Raising a lower bound a few operators at a time: two empty orbitals and three lone pairs of propynal with its C3–O bond stretched to 2.45 Å

Propynal (C₃H₂O, SMILES C#CC=O, with its heavy atoms numbered from the left), with its C3–O bond stretched from 1.20 to 2.45 Å. It lies in the xy plane. We keep 6 electrons in 5 localized RHF/cc-pVDZ orbitals, and freeze the other 22. Filled in the mean field: 1 = sp(C3), 2 = p(O), 3 = pz(O). Empty: 4 = pz(C3), 5 = p′(O).

Let a_p and b_p remove an up and a down electron from orbital p, and E_pq = a_p†a_q + b_p†b_q. Then H = Σ h_pq E_pq + ½ Σ (pq|rs) (E_pq E_rs − δ_qr E_ps) is defined by these rounded integrals, with h_pq = h_qp and (pq|rs) = (qp|rs) = (rs|pq). Any others are set to zero. That can drop small repulsion integrals, apart from their mean field, which we add to h. With that and the rounding, this H is only a model of the active space. Energies are in millihartree.
h11 = −2168, h22 = −3223, h33 = −3222, h44 = −1632, h55 = −3177, h15 = −306, h34 = 61
(11|11) = 594, (11|22) = 274, (11|33) = 274, (11|44) = 506, (11|55) = 318, (22|22) = 793, (22|33) = 714, (22|44) = 203, (22|55) = 696, (33|33) = 792, (33|44) = 204, (33|55) = 695, (44|44) = 579, (44|55) = 238, (55|55) = 755
(12|12) = 2, (13|13) = 3, (14|14) = 62, (15|15) = 50, (23|23) = 39, (25|25) = 38, (34|34) = 2, (35|35) = 38, (45|45) = 4
(11|15) = −79, (11|34) = 8, (22|15) = 101, (22|34) = −24, (33|15) = 101, (33|34) = −28, (44|15) = −82, (44|34) = 11, (55|15) = 102, (55|34) = −22
(12|25) = 9, (13|14) = 4, (13|35) = 9, (14|45) = −16, (15|34) = −7, (23|24) = −2, (35|45) = −2

E₀ is the lowest energy of this finite-basis H for 6 electrons with total spin 0. ⟨H⟩ is linear in the moments γ_pq = ⟨E_pq⟩ and Γ(pq|rs) = ⟨E_pq E_rs⟩ − δ_qr γ_ps, the spin-free one- and two-electron reduced density matrices (RDMs). As H is real, we can take the state to be real, with γ_pq = γ_qp and Γ(pq|rs) = Γ(rs|pq) = Γ(qp|sr). Minimizing ⟨H⟩ over all values of the moments that meet a chosen set of necessary conditions is a semidefinite program, and gives a lower bound (the variational 2-RDM method, or bootstrap).

Our operators are the excitations E_pq, the triplet excitations M_pq = √6 b_p†a_q, the singlet pairs S_pq = b_q a_p + b_p a_q, the triplet pairs T_pq = √6 a_q a_p, the hole pairs S† and T†, and c_p = √2 a_p and c†. The square roots only clear fractions. Averaging a state over all directions of its spin leaves γ and Γ unchanged, so we always do so, for trial states too. Then γ and Γ determine the averages of our operators' products. Normal ordering gives
⟨E_pq†E_rs⟩ = δ_pr γ_qs + Γ(qp|rs)
⟨M_pq†M_rs⟩ = 3δ_pr γ_qs − Γ(qp|rs) − 2Γ(qs|rp)
⟨S_pq†S_rs⟩ = Γ(pr|qs) + Γ(ps|qr)
⟨T_pq†T_rs⟩ = Γ(pr|qs) − Γ(ps|qr)
For holes, add 2δ_pq w_rs + 2δ_rs w_pq − δ_ps w_rq − δ_rq w_ps to each Γ(pq|rs), where w = δ − γ.

The N-representability conditions that we impose are:
- Sum rules, two for the number of electrons and one for the total spin: Σ γ_pp = 6, Σ_r Γ(pq|rr) = 5γ_pq and Σ_r Γ(pr|rq) = −γ_pq.
- Box bounds: 0 ≤ γ_pp ≤ 2, 0 ≤ Γ(pp|qq) ≤ 4, and any other γ is within ±1 and Γ within ±2.
- ⟨A†A⟩ ≥ 0 for each single operator A above.
- The square O†O has ⟨O†O⟩ ≥ 0 for every real combination O of the operators in a chosen basis, so that their moment matrix ⟨A†B⟩ is positive semidefinite. It has a block for each type of operator, and the constant 1 counts as type E. Complete blocks give the P (S, T), Q (S†, T†) and G (E, M) conditions.

This H is small enough to diagonalize, so we do that first. To make a trial state, we take the main kets of the exact lowest state, and optimize and round their amplitudes. This trial state, which we don't normalize, gives an upper bound. In its kets, pq creates the singlet pair a_p†b_q† + a_q†b_p†, and pp creates a_p†b_p†.
ψ = 50|11 22 33⟩ + 22|15 22 34⟩ + 14|11 22 34⟩ − 14|11 33 55⟩ − 12|11 22 55⟩ + 10|14 22 35⟩ − 5|22 33 44⟩ + 3|15 22 33⟩ − 3|22 34 55⟩ − 2|22 33 55⟩
Its energy is U ≈ −10125.380, and its correlation energy, counted from its first ket, is 38. The orbitals hold 1.67, 1.92, 1.55, 0.40 and 0.46 electrons. By the gap we mean U minus the lower bound, and by a gain or loss a rise or fall of the lower bound. We also solve with complete blocks beforehand, and use that bound and E₀ to judge our progress and decide when to stop.

We start from 15 operators, and add 16 by a quick search that, after each solve, takes the candidate with the highest estimated gain per operator. That gives this basis:
Complete blocks: S
Block E: E11, E15, E22, E33, E44, E55
Block S†: S11†, S15†, S34†, S44†, S55†
Block T: T14, T45
Block T†: T13†, T14†, T35†
The bound is then −10297.0.

At each step we look for single operators or small groups that would rule out the current minimizer, and shortlist them, mainly by cheap estimates that use ψ. We try each candidate by solving again, and keep the one that raises the bound most per operator. Those that we show or work through are picked afterwards: the winner, and a sample that favours large gains and violations. Choices are made before rounding, and ties or very near ties are broken arbitrarily. Gains, losses and computed bounds follow from the rounded gaps, so a very small gain or loss shows as zero. Moments, matrix entries, weights and other diagnostics are each rounded from unrounded values, so they can disagree in the last digits, or show as zero when small. Numbers are computed in floating point unless they are called proved. Proved bounds are rounded outwards, and the windows between them come from the printed numbers, as do percentages. By the minimizer we mean the optimal moments, taken near their analytic centre if they aren't unique.

If a square averages to −v at the minimizer, forcing it up to zero should raise the bound by about kv²/2, where k is its stiffness. A new operator often gains more than that, since it allows other squares too. One extra solve gives the stiffness of every square: 1/k = gᵀ(∇²Φ)⁻¹g, where g is the gradient of that average with respect to the independent moments, and Φ = −μ Σ log det is the interior-point solver's barrier, summed over the blocks and scalar inequalities, at the central path's point with μ = gap/200.

Step 1. The gap is 171.6. We try 22 candidates, and show 10.
(a) The minimizer has Γ(22|34) = 2 (0.68 in ψ; coefficient −48 in ⟨H⟩, counting every term with this moment), Γ(11|34) = −0.28 (0.63 in ψ; coefficient 16 in ⟨H⟩), Γ(11|11) = 0.20 (1.36 in ψ), γ11 = 0.99, γ22 = 1.98, γ44 = 0.80, Γ(11|22) = 1.96, Γ(22|22) = 1.97 and Γ(34|43) = 0.78. For O = E11 + 0.9 E34 − 0.8 E22,
⟨O†O⟩ = [γ11 + Γ(11|11)] + 0.81[γ44 + Γ(34|43)] + 0.64[γ22 + Γ(22|22)] + 1.8Γ(11|34) − 1.6Γ(11|22) − 1.44Γ(22|34) = 1.19 + 1.28 + 2.53 − 0.50 − 3.14 − 2.88 = −1.52, against 1.1 in ψ.
Adding E34 would give the enlarged matrix the lowest eigenvalue −1.2, whose eigenvector's square has stiffness 14, which suggests a gain of 10. It gains 58.4.
(b) The minimizer has Γ(14|35) = −2 (−0.04 in ψ; coefficient 0 in ⟨H⟩) and Γ(15|34) = 2 (0.71 in ψ; coefficient −14 in ⟨H⟩). For A = T13† and B = T45†,
⟨A†A⟩ = 6 − 3γ11 − 3γ33 + Γ(11|33) − Γ(13|31) = 0.93
⟨A†B⟩ = Γ(14|35) − Γ(15|34) = −4, ⟨B†B⟩ = 6 − 3γ44 − 3γ55 + Γ(44|55) − Γ(45|54) = 1.51
So O = A + 0.9B has ⟨O†O⟩ = −5.0, against 1.8 in ψ.
Adding T45† would give eigenvalue −3.5 and stiffness 11, so we expect 67. It gains 33.0.
Gains from other candidates: E34 and E43 → 74.1; E34, E43 and E51 → 96.2; E34 and E51 → 93.3; E43 → 41.1; M15 and M43 → 7.7; S22† → 4.6; S22† and S33† → 39.0; T13 → 20.3.
We keep E34, which moves an electron from pz(C3) to pz(O).

The dual solution is a certificate: it writes ⟨H⟩ as the bound plus nonnegative terms, such as weighted squares. A term's slack is its value in ψ, so the slacks add up to the gap and show where the bound, or ψ, falls short. In a tight certificate, an operator's square can therefore have a large weight only if the operator nearly annihilates ψ. A certificate's split into squares isn't unique, so squares that we quote in different places can come from different splits.

Step 2. The gap is 113.2. We try 22 candidates.
Slack in each block or other part of the certificate, leaving out any that rounds to zero: box bounds 20, single operators 7, E 9, S 62, S† 11, T† 4.
Terms with most slack, taking at most one from each block: the square of S33 + 0.91 S22 + 0.84 S55 + 0.45 S15 + … with weight 11 has 45; 11(2 − Γ(15|34)) has 14.
The off-diagonal moments that lower the minimizer's energy most, relative to ψ, are Γ(15|22) = −0.10 (0.44 in ψ; coefficient 202 in ⟨H⟩), Γ(15|33) = −0.02 (0.28 in ψ; coefficient 202 in ⟨H⟩) and Γ(23|23) = −1.21 (0.07 in ψ; coefficient 39 in ⟨H⟩).
As a check, we then solve for each operator not yet in block E, with these gains: the constant → 0.0; E12 → 0.0; E13 → 0.0; E14 → 0.0; E21 → 0.0; E23 → 0.0; E24 → 0.0; E25 → 0.0; E31 → 0.0; E32 → 0.0; E35 → 0.0; E41 → 0.0; E42 → 0.0; E43 → 15.7; E45 → 0.0; E51 → 34.9; E52 → 0.0; E53 → 0.0; E54 → 0.0.
And for each not yet in block S†: S12† → 0.0; S13† → 0.0; S14† → 0.0; S22† → 0.9; S23† → 0.0; S24† → 0.0; S25† → 0.0; S33† → 0.6; S35† → 0.0; S45† → 0.0.
And for each not yet in block T: T12 → 0.0; T13 → 16.2; T15 → 0.0; T23 → 0.0; T24 → 0.0; T25 → 0.0; T34 → 0.0; T35 → 0.5.
And for each not yet in block T†: T12† → 0.0; T15† → 0.0; T23† → 0.0; T24† → 0.0; T25† → 0.0; T34† → 0.0; T45† → 19.1.
The best of these is also the best of our candidates. We keep E51, which moves an electron from sp(C3) to p′(O). The new certificate has E51 in the square of E11 + 0.82 E44 − 0.57 E15 − 0.24 E51 + …, with weight 91, and its cross terms with E51 supply −36 of the coefficient −164 of Γ(15|44) in ⟨H⟩.

Step 3. The gap is 78.3. We try 22 candidates, and show 10.
Slack by part: single operators 6, E 10, S 57, S† 1, T† 4.
(a) The minimizer has Γ(14|35) = −1.76 (−0.04 in ψ; coefficient 0 in ⟨H⟩). For A = T13† and B = T45†,
⟨A†A⟩ = 6 − 3γ11 − 3γ33 + Γ(11|33) − Γ(13|31) = 0.43
⟨A†B⟩ = Γ(14|35) − Γ(15|34) = −2.88, ⟨B†B⟩ = 6 − 3γ44 − 3γ55 + Γ(44|55) − Γ(45|54) = 4.28
So O = A + 0.5B has ⟨O†O⟩ = −1.4, against 0.35 in ψ.
Adding T45† would give eigenvalue −1.4 and stiffness 8.4, so we expect 8.2. It gains 6.3.
(b) The minimizer has Γ(23|23) = −1.57 (0.07 in ψ; coefficient 39 in ⟨H⟩), γ22 = 1.97, γ33 = 1.64, Γ(22|33) = 3.22 and Γ(23|32) = −1.61. For O = M23 − 0.9 M32,
⟨O†O⟩ = [3γ33 − 2Γ(22|33) − Γ(23|32)] + 0.81[3γ22 − 2Γ(22|33) − Γ(23|32)] + 5.4Γ(23|23) = 0.09 + 0.87 − 8.48 = −7.52, against 1.7 in ψ.
Adding M23 and M32 would give eigenvalue −4.1 and stiffness 1.8, so we expect 15. They gain 10.5.
(c) The minimizer has Γ(13|13) = −1.14 (0.01 in ψ; coefficient 3 in ⟨H⟩), γ11 = 1.67, Γ(11|11) = 1.47 and Γ(33|33) = 1.36. For O = S11† + S33†,
⟨O†O⟩ = [4 − 4γ11 + 2Γ(11|11)] + [4 − 4γ33 + 2Γ(33|33)] + 4Γ(13|13) = 0.26 + 0.16 − 4.56 = −4.14, against 0.20 in ψ.
Adding S33† would give eigenvalue −2.1 and stiffness 0.52, so we expect 1.1. It gains 0.8.
Gains from other candidates: E14 and E53 → 3.2; E43 → 2.9; M12 and M21 → 0.7; M15 and M43 → 1.0; M22 and M34 → 3.8; S22† → 1.7; T13 → 4.3.
We keep T45†, which puts a triplet pair into pz(C3) and p′(O). To see why T13† and T45† go together, note that T13†|15 22 34⟩ = −T45†|11 22 33⟩ and T13†|14 22 35⟩ = T45†|11 22 33⟩. In ψ, |15 22 34⟩, |14 22 35⟩ and |11 22 33⟩ have amplitudes 22, 10 and 50, so they cancel in T13† + 0.24 T45†. Its square averages to 0.042 in ψ, against 0.19 for T13† alone. The new certificate has T45† in the square of T14† − 0.97 T13† − 0.52 T35† − 0.45 T45†, with weight 4.1, and its cross terms with T45† supply −3.6 of the coefficient −14 of Γ(15|34) in ⟨H⟩.

Step 4. The gap is 72.0. We try 22 candidates, and show 9.
Terms with most slack: the square of S33 + 0.94 S22 + 0.84 S55 + 0.52 S15 + … with weight 10 has 45.
Off the diagonal, the energy is lowered most by Γ(23|23) = −1.63 (0.07 in ψ; coefficient 39 in ⟨H⟩), γ15 = 0.28 (0.22 in ψ; coefficient −612 in ⟨H⟩), Γ(11|15) = 0.40 (0.26 in ψ; coefficient −158 in ⟨H⟩) and Γ(15|15) = −0.30 (−0.08 in ψ; coefficient 50 in ⟨H⟩).
The minimizer has Γ(12|12) = 1.36 (0.01 in ψ; coefficient 2 in ⟨H⟩), γ11 = 1.71, γ22 = 1.97, Γ(11|22) = 3.39 and Γ(12|21) = −1.66. For O = M21 + 0.9 M12,
⟨O†O⟩ = [3γ11 − 2Γ(11|22) − Γ(12|21)] + 0.81[3γ22 − 2Γ(11|22) − Γ(12|21)] − 5.4Γ(12|12) = 0.01 + 0.64 − 7.34 = −6.69, against 1.0 in ψ.
Adding M12 and M21 would give eigenvalue −3.7 and stiffness 0.23, so we expect 1.6. They gain 0.7. The new minimizer satisfies this square mainly by moving Γ(12|12) from 1.36 to 0.01.
Other candidates:
add | lowest eigenvector of the enlarged matrix | eigenvalue −v | eigenvector's square in ψ | k | kv²/2 | gain
E23, E24 | 0.7 E24 − 0.7 E23 | −0.32 | 0.040 | 12 | 0.6 | 0.8
E23, E32 | 0.7 E23 + 0.7 E32 | −1.5 | 0.32 | 12 | 14 | 7.9
M13, M31 | 0.7 M13 − 0.7 M31 | −3.3 | 0.46 | 0.24 | 1.3 | 0.5
M13, M35 | 0.7 M13 − 0.7 M35 | −0.46 | 0.56 | 0.84 | 0.1 | 0.1
M23, M32 | 0.7 M23 − 0.7 M32 | −4.4 | 1.0 | 1.9 | 18 | 11.2
S22† | 0.7 S22† − 0.7 S11† − 0.03 S15† + 0.03 S55† + … | −2.6 | 0.07 | 0.49 | 1.7 | 1.5
S33† | 0.7 S33† + 0.7 S11† + 0.1 S15† + 0.05 S34† + … | −2.4 | 0.12 | 0.50 | 1.4 | 0.7
T12†, T25† | 0.7 T12† + 0.7 T25† | −0.21 | 0 | 7.5 | 0.2 | 0.4
We keep M23 and M32.

Step 5. The gap is 60.8. We try 22 candidates.
As a check, we then solve for each operator not yet in block M, with these gains: M11 → 0.0; M12 → 0.0; M13 → 0.0; M14 → 0.0; M15 → 0.0; M21 → 0.0; M22 → 0.0; M24 → 0.1; M25 → 0.0; M31 → 0.0; M33 → 0.0; M34 → 0.0; M35 → 0.0; M41 → 0.0; M42 → 0.3; M43 → 0.0; M44 → 0.0; M45 → 0.0; M51 → 0.0; M52 → 0.0; M53 → 0.0; M54 → 0.0; M55 → 0.0.
And for each not yet in block S†: S12† → 0.0; S13† → 0.0; S14† → 0.0; S22† → 2.5; S23† → 0.0; S24† → 0.0; S25† → 0.0; S33† → 1.5; S35† → 0.0; S45† → 0.0.
The best of these is also the best of our candidates. We keep S22†, which puts a singlet pair into p(O). The new certificate has S22† in the square of S22† + 0.87 S15† + 0.79 S55† + 0.54 S34† + …, with weight 1.5, and its cross terms with S22† supply 5.2 of the coefficient 18 of Γ(12|52) in ⟨H⟩.

Step 6. The gap is 58.3. We try 22 candidates, and show 10.
(a) The minimizer has Γ(23|24) = 0.31 (0.00 in ψ; coefficient −4 in ⟨H⟩) and γ22 = 1.51 (1.92 in ψ). For A = M24 and B = M32,
⟨A†A⟩ = 3γ44 − 2Γ(22|44) − Γ(24|42) = 0
⟨A†B⟩ = −3Γ(23|24) = −0.93, ⟨B†B⟩ = 3γ22 − 2Γ(22|33) − Γ(23|32) = 1.14
So O = A + 0.6B has ⟨O†O⟩ = −0.71, against 0.49 in ψ.
Adding M24 would give eigenvalue −0.68 and stiffness 3.1, so we expect 0.7. It gains 0.7.
(b) The minimizer has Γ(13|53) = −0.73 (0.02 in ψ; coefficient 18 in ⟨H⟩), γ11 = 1.59, γ33 = 1.60, γ55 = 0.87, Γ(11|55) = 1.32, Γ(15|51) = −0.04 and Γ(33|33) = 1.35. For O = S33† + 0.8 S15†,
⟨O†O⟩ = [4 − 4γ33 + 2Γ(33|33)] + 0.64[2 − γ11 − γ55 + Γ(11|55) + Γ(15|51)] + 3.2Γ(13|53) = 0.30 + 0.52 − 2.34 = −1.52, against 0.49 in ψ.
Adding S33† would give eigenvalue −1.7 and stiffness 44, so we expect 64, except that a gain can't exceed the gap. It gains 35.9.
(c) The minimizer has Γ(13|31) = −1.34 and Γ(35|53) = −0.80. For O = E31 + 0.7 E53,
⟨O†O⟩ = [γ11 + Γ(13|31)] + 0.49[γ33 + Γ(35|53)] + 1.4Γ(13|53) = 0.25 + 0.39 − 1.02 = −0.38, against 1.2 in ψ.
Adding E31 and E53 would give eigenvalue −0.26 and stiffness 31, so we expect 1.0. They gain 1.0, though neither helps alone.
Gains from other candidates: E13 and E35 → 4.9; E35 and E45 → 1.1; E43 → 0.9; M13, M35 and M41 → 4.3; M13, M35 and M53 → 7.4; T35 → 0.6; T23† and T24† → 1.2.
We keep S33†, which puts a singlet pair into pz(O). The new certificate has S33† in the square of S33† + 0.83 S22† + 0.69 S55† + 0.48 S15† + …, with weight 11, and its cross terms with S33† supply 38 of the coefficient 39 of Γ(23|23) in ⟨H⟩.

Step 7. The gap is 22.38. We try 22 candidates, and show 11.
(a) The minimizer has Γ(13|41) = −0.65 (−0.33 in ψ; coefficient 8 in ⟨H⟩) and γ34 = 0.44 (0.34 in ψ; coefficient 122 in ⟨H⟩). For A = S14† and B = S13†,
⟨A†A⟩ = 2 − γ11 − γ44 + Γ(11|44) + Γ(14|41) = 0
⟨A†B⟩ = −γ34 + Γ(11|34) + Γ(13|41) = −0.39, ⟨B†B⟩ = 2 − γ11 − γ33 + Γ(11|33) + Γ(13|31) = 0.21
So O = A + 0.8B has ⟨O†O⟩ = −0.49, against 0.22 in ψ.
Adding S13† and S14† would give eigenvalue −0.30 and stiffness 25, so we expect 1.1. They gain 1.98, though neither helps alone.
(b) The minimizer has Γ(23|42) = 0.17 (−0.34 in ψ; coefficient −4 in ⟨H⟩) and γ34 = 0.44 (0.34 in ψ; coefficient 122 in ⟨H⟩). For A = T23† and B = T24†,
⟨A†A⟩ = 6 − 3γ22 − 3γ33 + Γ(22|33) − Γ(23|32) = 0
⟨A†B⟩ = −3γ34 + Γ(22|34) − Γ(23|42) = −0.87, ⟨B†B⟩ = 6 − 3γ22 − 3γ44 + Γ(22|44) − Γ(24|42) = 0.48
So O = A + 0.8B has ⟨O†O⟩ = −1.1, against 0.16 in ψ.
Adding T23† and T24† would give eigenvalue −0.66 and stiffness 11, so we expect 2.4. They gain 1.88, though neither helps alone.
(c) The minimizer has Γ(35|54) = −0.48 (−0.01 in ψ; coefficient −4 in ⟨H⟩), γ11 = 1.59, γ15 = 0.32, γ55 = 0.57, Γ(13|31) = −1.25, Γ(13|35) = −0.17, Γ(13|45) = 0.28, Γ(35|53) = −0.57 and Γ(45|54) = −0.03. For O = E35 + 0.7 E45 − 0.5 E31,
⟨O†O⟩ = [γ55 + Γ(35|53)] + 0.49[γ55 + Γ(45|54)] + 0.25[γ11 + Γ(13|31)] + 1.4Γ(35|54) − [γ15 + Γ(13|35)] − 0.7Γ(13|45) = 0.00 + 0.26 + 0.09 − 0.67 − 0.15 − 0.20 = −0.67, against 0.51 in ψ.
Adding E31, E35 and E45 would give eigenvalue −0.39 and stiffness 40, so we expect 3.0. They gain 2.38, though none of them helps alone.
Gains from other candidates: E23 and E24 → 1.49; M22 and M34 → 1.25; M22, M34 and M43 → 1.25; M22, M34 and M55 → 1.25; M24 → 0.31; S12† and S25† → 0.31; S23† and S24† → 0.82; T35 → 0.40.
We keep S13† and S14†. Note that S14†|15 22 33⟩ = −S13†|15 22 34⟩. These kets have amplitudes 3 and 22 in ψ, so they cancel in S14† + 0.14 S13†. Its square averages to 0.0074 in ψ, against 0.011 for S14† alone. The new certificate has S13† in the square of S14† + 0.12 S13†, with weight 36, and its cross terms with S13† supply 8.6 of the coefficient 16 of Γ(11|34) in ⟨H⟩.

Step 8. The gap is 20.40. We try 22 candidates, and show 8.
Slack by part: single operators 3.6, E 6.7, S 5.3, S† 2.5, T† 2.3.
Terms with most slack: the square of E11 + 0.87 E44 − 0.6 E15 − 0.47 E33 + … with weight 161 has 6; the square of S44 + 0.75 S55 − 0.55 S15 + 0.43 S11 + … with weight 8.4 has 3.2.
(a) The minimizer has Γ(13|35) = −0.43 (−0.25 in ψ; coefficient 18 in ⟨H⟩) and Γ(35|53) = −0.54 (−0.40 in ψ; coefficient 38 in ⟨H⟩). For A = S35† and B = S13†,
⟨A†A⟩ = 2 − γ33 − γ55 + Γ(33|55) + Γ(35|53) = 0
⟨A†B⟩ = −γ15 + Γ(13|35) + Γ(15|33) = −0.36, ⟨B†B⟩ = 2 − γ11 − γ33 + Γ(11|33) + Γ(13|31) = 0.22
So O = A + 0.7B has ⟨O†O⟩ = −0.40, against 0.037 in ψ.
Adding S35† would give eigenvalue −0.27 and stiffness 4.2, so we expect 0.15. It gains 0.36.
(b) The minimizer has Γ(22|34) = 0.29 (0.68 in ψ; coefficient −48 in ⟨H⟩) and Γ(23|42) = −0.03 (−0.34 in ψ; coefficient −4 in ⟨H⟩). For A = T23† and B = T24†,
⟨A†A⟩ = 6 − 3γ22 − 3γ33 + Γ(22|33) − Γ(23|32) = 0
⟨A†B⟩ = −3γ34 + Γ(22|34) − Γ(23|42) = −0.48, ⟨B†B⟩ = 6 − 3γ22 − 3γ44 + Γ(22|44) − Γ(24|42) = 0.47
So O = A + 0.6B has ⟨O†O⟩ = −0.41, against 0.089 in ψ.
Adding T23† and T24† would give eigenvalue −0.30 and stiffness 10, so we expect 0.45. They gain 0.45, though neither helps alone.
(c) The minimizer has Γ(11|15) = 0.46 (0.26 in ψ; coefficient −158 in ⟨H⟩) and Γ(15|34) = 0.93 (0.71 in ψ; coefficient −14 in ⟨H⟩). For A = E15, B = E11, C = E33 and D = E43,
⟨A†A⟩ = γ55 + Γ(15|51) = 0.729
⟨A†B⟩ = γ15 + Γ(11|15) = 0.764, ⟨B†B⟩ = γ11 + Γ(11|11) = 2.953
⟨A†C⟩ = Γ(15|33) = 0.379, ⟨B†C⟩ = Γ(11|33) = 2.709, ⟨C†C⟩ = γ33 + Γ(33|33) = 2.83
⟨A†D⟩ = Γ(15|34) = 0.932, ⟨B†D⟩ = Γ(11|34) = 0.419, ⟨C†D⟩ = Γ(33|34) = 0.37, ⟨D†D⟩ = γ33 + Γ(34|43) = 2
So O = A − 0.9B + 0.7C − 0.4D has ⟨O†O⟩ = −0.081, against 0.33 in ψ.
Adding E43 would give eigenvalue −0.11 and stiffness 120, so we expect 0.73. It gains 1.79.
Gains from other candidates: E14, E35 and E45 → 0.42; M11, M15 and M55 → 0.58; M14, M35 and M53 → 0.00; M15 and M34 → 0.41; M33 and M44 → 0.28.
We keep E43, which moves an electron from pz(O) to pz(C3). The new certificate has E43 in the square of E11 + 0.87 E44 − 0.64 E15 + 0.03 E43 + …, with weight 126, and its cross terms with E43 supply 8.2 of the coefficient 16 of Γ(11|34) in ⟨H⟩.

Step 9. The gap is 18.61. We try 21 candidates, and show 11.
(a) The minimizer has Γ(22|34) = 0.57 (0.68 in ψ; coefficient −48 in ⟨H⟩), γ34 = 0.405 (0.34 in ψ; coefficient 122 in ⟨H⟩), Γ(22|44) = 0.87 (0.81 in ψ), γ33 = 1.57, γ44 = 0.444, Γ(22|33) = 2.84, Γ(23|32) = −1.42, Γ(23|42) = −0.33 and Γ(24|42) = −0.43. For O = M24 − 0.6 M23,
⟨O†O⟩ = [3γ44 − 2Γ(22|44) − Γ(24|42)] + 0.36[3γ33 − 2Γ(22|33) − Γ(23|32)] − 1.2[3γ34 − 2Γ(22|34) − Γ(23|42)] = 0.02 + 0.16 − 0.49 = −0.31, against 0.089 in ψ.
Adding M24 would give eigenvalue −0.26 and stiffness 4.7, so we expect 0.16. It gains 0.29.
(b) The minimizer has Γ(12|25) = −0.74 (−0.22 in ψ; coefficient 18 in ⟨H⟩). For A = S12† and B = S25†,
⟨A†A⟩ = 2 − γ11 − γ22 + Γ(11|22) + Γ(12|21) = 0
⟨A†B⟩ = −γ15 + Γ(12|25) + Γ(15|22) = −0.53, ⟨B†B⟩ = 2 − γ22 − γ55 + Γ(22|55) + Γ(25|52) = 0
So O = A + B has ⟨O†O⟩ = −1.1, against 0 in ψ.
Adding S12† and S25† would give eigenvalue −0.53 and stiffness 2.7, so we expect 0.38. They gain 0.25, though neither helps alone.
(c) The minimizer has Γ(13|35) = −0.04 (−0.25 in ψ; coefficient 18 in ⟨H⟩) and Γ(15|33) = 0.39 (0.28 in ψ; coefficient 202 in ⟨H⟩). For A = S13†, B = S35† and C = S45†,
⟨A†A⟩ = 2 − γ11 − γ33 + Γ(11|33) + Γ(13|31) = 0.31
⟨A†B⟩ = −γ15 + Γ(13|35) + Γ(15|33) = 0.05, ⟨B†B⟩ = 2 − γ33 − γ55 + Γ(33|55) + Γ(35|53) = 0
⟨A†C⟩ = Γ(14|35) + Γ(15|34) = 0.75, ⟨B†C⟩ = −γ34 + Γ(34|55) + Γ(35|54) = −0.24, ⟨C†C⟩ = 2 − γ44 − γ55 + Γ(44|55) + Γ(45|54) = 1.40
So O = A − B − 0.6C has ⟨O†O⟩ = −0.47, against 0.30 in ψ.
Adding S35† and S45† would give eigenvalue −0.21 and stiffness 8.1, so we expect 0.18. They gain 1.23, and separately they gain 0.14 and 0.52.
Gains from other candidates: E14, E35 and E53 → 0.42; E35 and E53 → 0.42; M14, M35 and M41 → 0.00; M14, M35 and M53 → 0.00; M15 and M22 → 0.19; M22 and M51 → 0.10; S45† → 0.52; T12† and T25† → 0.11.
We keep S35† and S45†. The new certificate has S45† in the square of S14† + 0.56 S13† − 0.33 S35† − 0.24 S45†, with weight 20, and its cross terms with S45† supply −5.3 of the coefficient −14 of Γ(15|34) in ⟨H⟩.

Step 10. The gap is 17.38. We try 22 candidates, and show 10.
(a) The minimizer has Γ(22|34) = 0.49 (0.68 in ψ; coefficient −48 in ⟨H⟩), Γ(22|44) = 0.92 (0.81 in ψ), γ34 = 0.396 (0.34 in ψ; coefficient 122 in ⟨H⟩), γ33 = 1.54, γ44 = 0.467, Γ(22|33) = 2.77, Γ(23|32) = −1.39, Γ(23|42) = −0.20 and Γ(24|42) = −0.44. For O = M24 − 0.6 M23,
⟨O†O⟩ = [3γ44 − 2Γ(22|44) − Γ(24|42)] + 0.36[3γ33 − 2Γ(22|33) − Γ(23|32)] − 1.2[3γ34 − 2Γ(22|34) − Γ(23|42)] = 0.00 + 0.17 − 0.49 = −0.32, against 0.089 in ψ.
Adding M24 would give eigenvalue −0.27 and stiffness 9.4, so we expect 0.34. It gains 0.47.
(b) The minimizer has Γ(35|54) = −0.23 (−0.01 in ψ; coefficient −4 in ⟨H⟩), Γ(35|53) = −0.516 (−0.40 in ψ; coefficient 38 in ⟨H⟩), γ55 = 0.556 and Γ(45|54) = −0.05. For O = E35 + 0.4 E45,
⟨O†O⟩ = [γ55 + Γ(35|53)] + 0.16[γ55 + Γ(45|54)] + 0.8Γ(35|54) = 0.040 + 0.081 − 0.184 = −0.063, against 0.16 in ψ.
Adding E35 and E45 would give eigenvalue −0.056 and stiffness 37, so we expect 0.06. They gain 0.05, though neither helps alone.
Gains from other candidates: E14, E35 and E53 → 0.01; E14, E35 and E54 → 0.07; E35 and E54 → 0.07; M15 and M22 → 0.94; S12† and S25† → 1.66; S23† and S24† → 0.16; T12† and T25† → 0.19; T23† and T24† → 0.32.
We keep S12† and S25†. Since S12† puts an electron into the nearly full p(O), it nearly annihilates ψ, and its square averages to about 0 there. The new certificate has S12† in the square of S25† + 0.43 S12†, with weight 9.1, and its cross terms with S12† supply 7.8 of the coefficient 18 of Γ(12|25) in ⟨H⟩.

With 14 operators added, the bound is −10141.10 and the gap is 15.72. We stop here, after trying one more step and undoing it, because its best candidate, M14, M31, M34, M35, M45, M51, M53, M54 and M55, found by adding many operators at once and pruning them, would gain 0.97, which is only 0.11 per operator.

To judge what completing one block would gain, we can add up kv²/2 over the negative eigenvectors that it would have at the last minimizer:
block | lowest eigenvalue | Σ kv²/2 | gain
E | −0.22 | 0.85 | 1.06
M | −0.62 | 0.46 | 1.23
S† | −0.014 | 0.01 | 0.03
T | −0.013 | <0.01 | 0.00
T† | −0.38 | 0.39 | 0.36
Completing every block, which gives all of P, Q and G, would leave a gap of 13.48. Adding the T1 and T2 conditions as well, ⟨O†O + OO†⟩ ≥ 0 for every cubic O, would leave 2.894.

A cheaper search takes the candidate with the highest score per operator at each step, without trying the others. Let −v be the lowest eigenvalue that the candidate's block would have at the minimizer, and s the average in ψ of that eigenvector's square. To offset the factors √6, we divide the violations in blocks M, T and T† by 3 before comparing them. From the same start, each score picks up to 14 operators, and stops sooner if it finds no candidate that fits. These are its picks, and the gap after each:
By the violation v: E43 → 130.5; S22† → 122.6; S33† → 87.9; E34 → 52.2; E35 and E41 → 46.2; E51 → 22.43; E31 → 22.26; E45 → 20.91; S12† and S25† → 19.94; E53 → 19.44; E54 → 19.24; E14 → 19.12.
By the relative violation v/(v + s): S22† → 167.0; S33† → 132.6; E34 → 69.0; E51 → 29.57; T45† → 22.38; T12† and T25† → 22.06; T35 → 20.84; E23 and E24 → 20.43; E35 and E53 → 19.81; E14 → 19.49; E41 → 19.09.
By their product v²/(v + s): E43 → 130.5; S22† → 122.6; S33† → 87.9; E34 → 52.2; E14 and E53 → 46.1; E51 → 22.33; E35 → 22.06; E13 → 20.93; S12† and S25† → 19.89; E31, E45 and E54 → 17.94.
The search above left 15.72 after 14 operators.

The sum-of-squares certificate for the conditions that we chose, rounded to rational numbers and verified in exact arithmetic, proves E₀ ≥ −10141.11. These are some of its main squares:
weight | operator | slack
156 | E11 + 0.87 E44 − 0.65 E15 − 0.47 E33 + … | 5.1
79 | S44 + 0.15 S11 − 0.1 S15 + 0.06 S34 + … | 1.1
71 | S14 − 0.24 S45 − 0.09 S13 + … | 0.6
23 | S11† + 0.24 S55† + 0.16 S44† + 0.08 S34† + … | 2.2
23 | S33† + 0.42 S22† + 0.38 S55† + 0.22 S15† + … | 0.2
17 | S22† + 0.32 S55† + 0.15 S15† − 0.04 S34† + … | 0.2
Note that E33|11 22 33⟩ = E11|11 22 33⟩. So this ket of ψ is annihilated by E33 − E11. Its square averages to 0.24 in ψ, against 2.7 for E33 alone.

With the trial state, we have proved −10141.11 ≤ E₀ ≤ −10125.38, a window of 15.73, or 41% of ψ's correlation energy. Our earlier diagonalization gave E₀ ≈ −10126.66, so the lower bound is off by 14.45 and the upper by 1.28.